Five electrons on a sphere

Five electrons move on a continuous sphere of radius R = 0.1 bohr. In units of R and ħ²/mR², and with angular momenta l, H = Σ½lᵢ² + ΣV over ten pairs, with V = 0.1/r along the chord r. E is the lowest level of symmetry ⁶D°.

Bounds are rounded outwards (lower ones down, upper ones up). Gaps come from the printed numbers.

Shells l = 0, 1, 2, 3, … have energies 0, 1, 3, 6, … This symmetry first occurs in the configuration sp³d, and has 1, 2, 3, 1, 5, 2, 8, … multiplets at kinetic energies 6, 10, 11, 13, 14, 15, 16, … So r ≤ 2 gives E ≥ 6 + 10 × 0.05 = 6.5.

In Legendre polynomials 1/r = ΣPₖ and r = 4/3 − (4/5)P₁ − (4/21)P₂ − (4/45)P₃ − … By exchange symmetry and angular momentum J, that state and the first of some other symmetries have these numbers of pairs.
pair | J | ⟨1/r⟩ = ⟨P₀⟩ + ⟨P₁⟩ + … | ⟨r⟩ | ⁶D° | ⁴G° | ⁴Dᵉ | ⁴Fᵉ
s², symmetric | 0 | 1 | 4/3 | 0 | 0 | 1 | 1
sp, antisymmetric | 1 | 1 − 1/3 = 2/3 | 8/5 | 3 | 5/2 | 3 | 3
sp, symmetric | 1 | 1 + 1/3 = 4/3 | 16/15 | 0 | 1/2 | 1 | 1
sd, antisymmetric | 2 | 1 + 0 − 1/5 = 4/5 | 48/35 | 1 | 1 | 3/2 | 3/2
sd, symmetric | 2 | 1 + 0 + 1/5 = 6/5 | 136/105 | 0 | 0 | 1/2 | 1/2
p², antisymmetric | 1 | 1 + 0 − 1/5 = 4/5 | 48/35 | 3 | 3/2 | 1 | 1
p², symmetric | 2 | 1 + 0 + 1/25 = 26/25 | 232/175 | 0 | 3/2 | 0 | 0
pd, antisymmetric | 1 | 1 − 1/15 + 1/5 − 9/35 = 92/105 | 48/35 | 3/5 | 0 | 9/10 | 0
pd, antisymmetric | 2 | 1 + 1/5 − 1/5 − 3/35 = 32/35 | 128/105 | 1 | 2/3 | 1/6 | 2/3
pd, antisymmetric | 3 | 1 − 2/5 + 2/35 − 3/245 = 158/245 | 1208/735 | 7/5 | 11/6 | 14/15 | 4/3
pd, symmetric | 3 | 1 + 2/5 + 2/35 + 3/245 = 72/49 | 736/735 | 0 | 1/2 | 0 | 0
For ⁶D°, first order is 6 + 0.1 × (2.0000 + 0.8000 + 2.4000 + 0.5257 + 0.9143 + 0.9029), so E ≤ 6.755. Bazley's V ≥ Π(ΠV⁻¹Π)⁻¹Π, with Π projecting on this configuration, puts 1/⟨r⟩ for ⟨1/r⟩, giving 6 + 0.1 × (1.8750 + 0.7292 + 2.1875 + 0.4375 + 0.8203 + 0.8518) ≈ 6.690. The untouched levels start at 10, so E ≥ 6.690.

Projecting V + c on all products under a kinetic cut leaves the others above cut − 10c. For example 1/(V + 2.3) ≈ 0.417 − 0.0153P₁ − 0.0139P₂ − 0.0128P₃ − … Against Rayleigh–Ritz there, relative to the Coulomb shift 0.753:
cut | multiplets | c | lower | upper | gap | time
13 | 6 | 0.6 | 6.7494 | 6.7537 | 0.57% | 0.096 s
16 | 14 | 0.9 | 6.7508 | 6.7537 | 0.39% | 0.19 s
20 | 41 | 1.3 | 6.7523 | 6.7536 | 0.17% | 0.46 s
25 | 95 | 1.8 | 6.75281 | 6.75348 | 0.089% | 1.0 s
30 | 206 | 2.3 | 6.75302 | 6.75347 | 0.060% | 3.7 s
At the last cut c = 0 would give 6.74970. Altogether 6.75302 ≤ E ≤ 6.75347. In the trial state's main configurations, the projected (and trial) state has weight 1.000 (1.000) in sp³d, and its pairs average P₁ ≈ −0.142 (−0.142), P₂ ≈ −0.081 (−0.081) and P₃ ≈ −0.025 (−0.025).

The same method encloses those other symmetries' lowest levels.
symmetry | first in | first order | lowest level | against E
⁴G° | sp³d | 6 + 0.1 × (1.6667 + 0.6667 + 0.8000 + 1.2000 + 1.5600 + 0.6095 + 1.1823 + 0.7347) ≈ 6.842 | [6.824, 6.838] | 0.07053 to 0.08498 above
⁴Dᵉ | s²p²d | 5 + 0.1 × (1.0000 + 2.0000 + 1.3333 + 1.2000 + 0.6000 + 0.8000 + 0.7886 + 0.1524 + 0.6019) ≈ 5.848 | [5.829, 5.844] | 0.90902 to 0.92447 below
⁴Fᵉ | s²p²d | 5 + 0.1 × (1.0000 + 2.0000 + 1.3333 + 1.2000 + 0.6000 + 0.8000 + 0.6095 + 0.8599) ≈ 5.840 | [5.822, 5.837] | 0.91602 to 0.93147 below